Chiral Rabi model with a Stark term: fifth level of a sector

A doublet (σz = ±1, σ₊ = σ₋† = |↑⟩⟨↓|) couples to untruncated oscillators a and b. In units of a's quantum,
H = a†a + 0.5b†b + 0.1σz + 0.1σz a†a + 1.5(aσ₊ + a†σ₋) + 1.5(b†σ₊ + bσ₋).
Enclose the fifth-lowest eigenvalue E among the states that H connects to |0,0,↓⟩ (no quanta in a, none in b).

Bounds are rounded outwards (lower ones down, upper ones up). Gaps come from the printed numbers.

aσ₊ annihilates |0,0,↓⟩, and b†σ₊ and a†σ₋ alternately generate |0,0,↓⟩, |0,1,↑⟩, |1,1,↓⟩, |1,2,↑⟩, |2,2,↓⟩, …. In this chain d(n) = ⟨n|H|n⟩ and β(n) = ⟨n−1|H|n⟩², counting sites from 0.
|j,j,↓⟩: d(2j) = j + 0.5j − 0.1 − 0.1j = 1.4j − 0.1, β(2j) = 2.25j.
|j,j+1,↑⟩: d(2j+1) = j + 0.5(j+1) + 0.1 + 0.1j = 1.6j + 0.6, β(2j+1) = 2.25(j+1).
Thus d = −0.1, 0.6, 1.3, 2.2, 2.7, 3.8, 4.1, 5.4, … and β = 0, 2.25, 2.25, 4.5, 4.5, 6.75, 6.75, 9, ….

For any weight q > 0, a link can lower the energy by at most qψ(n)² + (β/q)ψ(n−1)², by a completed square. So H ≥ diag R, with R(n) = d(n) − q(n) − β(n+1)/q(n+1) and q(0) = 0. For the tail, q(2j) = 0.5j and q(2j+1) = 0.6(j+1) give
R(2j) = 1.4j − 0.1 − 0.5j − 3.75 = 0.9j − 3.85,
R(2j+1) = 1.6j + 0.6 − 0.6(j+1) − 4.5 = j − 4.5.
Beyond site 18, R(n) ≥ R(19) = 4.5 ≥ x = 1.408, so there the pivots of H − x, eliminated inwards by p(n) = d(n) − x − β(n+1)/p(n+1), are at least q(n). From q(19) = 6, rounding down:
p(18): 11.092 − 22.5/6 → 7.342
p(17): 11.992 − 20.25/7.342 → 9.233
p(16): 9.692 − 20.25/9.233 → 7.498
p(15): 10.392 − 18/7.498 → 7.991
p(14): 8.292 − 18/7.991 → 6.039
p(13): 8.792 − 15.75/6.039 → 6.183
p(12): 6.892 − 15.75/6.183 → 4.344
p(11): 7.192 − 13.5/4.344 → 4.084
p(10): 5.492 − 13.5/4.084 → 2.186
p(9): 5.592 − 11.25/2.186 → 0.445
p(8): 4.092 − 11.25/0.445 → −21.189
p(7): 3.992 + 9/21.189 → 4.416
p(6): 2.692 − 9/4.416 → 0.653
p(5): 2.392 − 6.75/0.653 → −7.945
p(4): 1.292 + 6.75/7.945 → 2.141
p(3): 0.792 − 4.5/2.141 → −1.31
p(2): −0.108 + 4.5/1.31 → 3.327
p(1): −0.808 − 2.25/3.327 → −1.485
p(0): −1.508 + 2.25/1.485 → 0.007
With four negative pivots, Sylvester's law of inertia allows at most four levels below x, so E ≥ 1.408.

Cutting the chain after site 18 can only raise each level (Ritz). At x = 1.411, rounding up:
p(18): 11.089 → 11.089
p(17): 11.989 − 20.25/11.089 → 10.163
p(16): 9.689 − 20.25/10.163 → 7.697
p(15): 10.389 − 18/7.697 → 8.051
p(14): 8.289 − 18/8.051 → 6.054
p(13): 8.789 − 15.75/6.054 → 6.188
p(12): 6.889 − 15.75/6.188 → 4.344
p(11): 7.189 − 13.5/4.344 → 4.082
p(10): 5.489 − 13.5/4.082 → 2.182
p(9): 5.589 − 11.25/2.182 → 0.434
p(8): 4.089 − 11.25/0.434 → −21.832
p(7): 3.989 + 9/21.832 → 4.402
p(6): 2.689 − 9/4.402 → 0.645
p(5): 2.389 − 6.75/0.645 → −8.076
p(4): 1.289 + 6.75/8.076 → 2.125
p(3): 0.789 − 4.5/2.125 → −1.328
p(2): −0.111 + 4.5/1.328 → 3.278
p(1): −0.811 − 2.25/3.278 → −1.497
p(0): −1.511 + 2.25/1.497 → −0.007
Five are negative, so E < 1.411.

Likewise, with more digits and enough sites to converge, for levels 1 to 6:
level | uncoupled | lower | upper
1 | −0.1 | −1.9784 | −1.9783
2 | 0.6 | −1.1629 | −1.1628
3 | 1.3 | −0.3060 | −0.3059
4 | 2.2 | 0.5696 | 0.5697
5 | 2.7 | 1.4095 | 1.4096
6 | 3.8 | 2.1004 | 2.1005
Levels 5 and 6 stay at least 0.690 apart.

Levels 4 to 6 have the mean spacing D ≈ 0.765. Each row is a separate certificate, whose pivots keep more digits than the worked ones.
last site kept | lower (pivots) | upper (chain cut there) | gap/D | time
4 | −2.50 (tail) | 5.27 | 10 | 3 ms
7 | −0.50 (tail) | 2.50 | 3.9 | 3 ms
10 | 0.50 (tail) | 1.77 | 1.7 | 3 ms
14 | 1.374 | 1.429 | 0.072 | 4 ms
18 | 1.40936 | 1.40961 | 3.3e-4 | 4 ms
23 | 1.409514693 | 1.409514725 | 4.2e-8 | 4 ms
(tail): set by the least R further out.

The uncertified eigenvector's largest weights are 14% on |5,5,↓⟩, 12% on |0,1,↑⟩ and 12% on |0,0,↓⟩, with ⟨a†a⟩ ≈ 2.97, ⟨b†b⟩ ≈ 3.42 and ⟨σz⟩ ≈ −0.101.